Bounds on the magnetization curve of the spin-1/2 Heisenberg antiferromagnet on a five-coordinated tetragonal net, J = (1/4, 1/3, 1)

Spins 1/2 sit on an infinite five-coordinated tetragonal net. Its 3D cell has four sites (A1 to A4), and A4(0,0,1) is A4 shifted by (0,0,1) cells. Each cell's ten bonds form three symmetry classes:
class 1, J₁ = 1/4: A1–A2, A1–A4, A2–A3, A3–A4(0,0,1) (making chains)
class 2, J₂ = 1/3: A1–A3(0,1,0), A2–A4(1,0,0) (making dimers)
class 3, J₃ = 1: A1–A2(−1,0,1), A1–A4(0,1,0), A2–A3(0,1,1), A3–A4(1,0,1) (making chains)
H = Σ J Sᵢ·Sⱼ − h Σ Sᶻᵢ counts each bond once, with ħ = 1. Bound the ground-state energy per site e at every h ≥ 0, and the field h* at which all spins become polarized.

Decimal bounds and ranges are rounded outwards (lower ends down, upper ends up). Gaps and the trial energy's size come from the rounded bounds.

Let c₁, c₂, c₃ be the mean of ⟨S·S⟩ over each class, and m that of ⟨Sᶻ⟩. Then e = (1/4)c₁ + (1/6)c₂ + c₃ − hm. A piece with total spin T has Tᶻ ≤ T, so any rising line under its levels, plotted against T, is an operator inequality in Tᶻ. Averaged over the piece's symmetry copies, it holds for these means in any state. S₁, S₂, … are a piece's spins as listed, and a sum of spins shares its letter with its quantum number.

The bond A1–A2 has levels −3/4, 1/4 at T = 0, 1, so c₁ ≥ max[−3/4, 2m − 3/4].
The bond A1–A3(0,1,0) likewise gives c₂ ≥ max[−3/4, 2m − 3/4].
The bond A1–A2(−1,0,1) likewise gives c₃ ≥ max[−3/4, 2m − 3/4].
(a) On the four-arm star {A1, A2, A3(0,1,0), A4(0,1,0), A2(−1,0,1)}, K = S₂+S₃+S₄+S₅ and T = S₁+K give S₁·K = (1/2)T(T+1) − (1/2)K(K+1) − 3/8. Its lowest level for each T is −1, −3/2, 1 at T = 1/2, 3/2, 5/2, and Tᶻ averages to 5m. So
  c₁ + c₂ + 2c₃ ≥ max[−3/2, (25/2)m − 21/4].
(b) On the two-arm star {A1, A4(0,1,0), A2(−1,0,1)}, K = S₂+S₃ and T = S₁+K give S₁·K = (1/2)T(T+1) − (1/2)K(K+1) − 3/8. Its lowest level for each T is −1, 1/2 at T = 1/2, 3/2, and Tᶻ averages to 3m. So
  2c₃ ≥ max[−1, (9/2)m − 7/4].
(c) On the five-arm star {A1, A2, A4, A3(0,1,0), A4(0,1,0), A2(−1,0,1)}, K = S₂+…+S₆ and T = S₁+K give S₁·K = (1/2)T(T+1) − (1/2)K(K+1) − 3/8. Its lowest level for each T is −3/4, −5/4, −7/4, 5/4 at T = 0, 1, 2, 3, and Tᶻ averages to 6m. So
  2c₁ + c₂ + 2c₃ ≥ max[−7/4, 18m − 31/4].

Minimizing e under these, with c₁ ≤ 1/4, c₂ ≤ 1/4, c₃ ≤ 1/4 and |m| ≤ 1/2, gives a broken line:
h | optimal c₁, c₂, c₃ | optimal m | e ≥
0 to 4/3 | −1/4, −1/4, −1/2 | 1/8 | −29/48 − (1/8)h
4/3 to 19/12 | −1/4, −5/12, −5/12 | 1/6 | −79/144 − (1/6)h
19/12 to 17/6 | −7/20, −7/20, −7/20 | 1/5 | −119/240 − (1/5)h
above 17/6 | 1/4, 1/4, 1/4 | 1/2 | 17/48 − (1/2)h
As e is concave in h, and its slope is at least −1/2, only the corners need proof, each by a positive combination of the inequalities:
  h = 0: e = (1/12)(c₁ + c₂ + 2c₃) + (2/3)c₃ + (1/12)(2c₁ + c₂ + 2c₃) ≥ −1/8 − 1/3 − 7/48 = −29/48
  h = 4/3: e = (2/3)(c₃ − 2m) + (1/12)(c₁ + c₂ + 2c₃) + (1/12)(2c₁ + c₂ + 2c₃) ≥ −1/2 − 1/8 − 7/48 = −37/48
  h = 19/12: e = (1/24)(c₂ − 2m) + (3/4)(c₃ − 2m) + (1/8)(2c₁ + c₂ + 2c₃) ≥ −1/32 − 9/16 − 7/32 = −13/16
  h = 17/6: e = (1/4)(c₁ − 2m) + (1/6)(c₂ − 2m) + (c₃ − 2m) ≥ −3/16 − 1/8 − 3/4 = −17/16

Trial states give upper bounds. In the cone state the spins have azimuth 0° at A1, 120° at A2, 240° at A3, 240° at A4, advancing by 60°, 300° and 120° per cell along the axes, and one polar angle θ. So e ≤ −(31/96) sin²θ + (17/48) cos²θ − (1/2)h cos θ, which is least at cos θ = (24/65)h, up to 1.
State 1 has all spins up: c₁ = 1/4, c₂ = 1/4, c₃ = 1/4 and m = 1/2, so e ≤ 17/48 − (1/2)h.

The pieces are added one at a time below. Gaps are relative to 0.322, the size of the trial energy at h = 0. The last column is what the inequalities allow once e is at most the trial energy, before that is rounded.
h | e ≥ from bonds | with (a) | with (b) | with (c) | e ≤ | gap | m over its saturated value
0 | −1.063 | −0.771 | −0.646 | −0.605 | −0.322 (cone) | 88% | ≤ 0.53
0.5 | −1.063 | −0.771 | −0.688 | −0.667 | −0.345 (cone) | 100% | ≤ 0.62
1 | −1.063 | −0.771 | −0.750 | −0.730 | −0.415 (cone) | 98% | ≤ 0.71
1.5 | −1.063 | −0.813 | −0.813 | −0.799 | −0.530 (cone) | 84% | ≤ 0.80
2 | −1.063 | −0.907 | −0.907 | −0.896 | −0.692 (cone) | 63% | 0.08 to 0.89
2.5 | −1.063 | −1.000 | −1.000 | −0.996 | −0.899 (cone) | 30% | 0.23 to 0.98

Above h = 17/6 the lower bound equals the polarized state's energy, so h* ≤ 17/6. The cone is lower than that state up to h = 65/24. So 2.708 ≤ h* ≤ 2.834.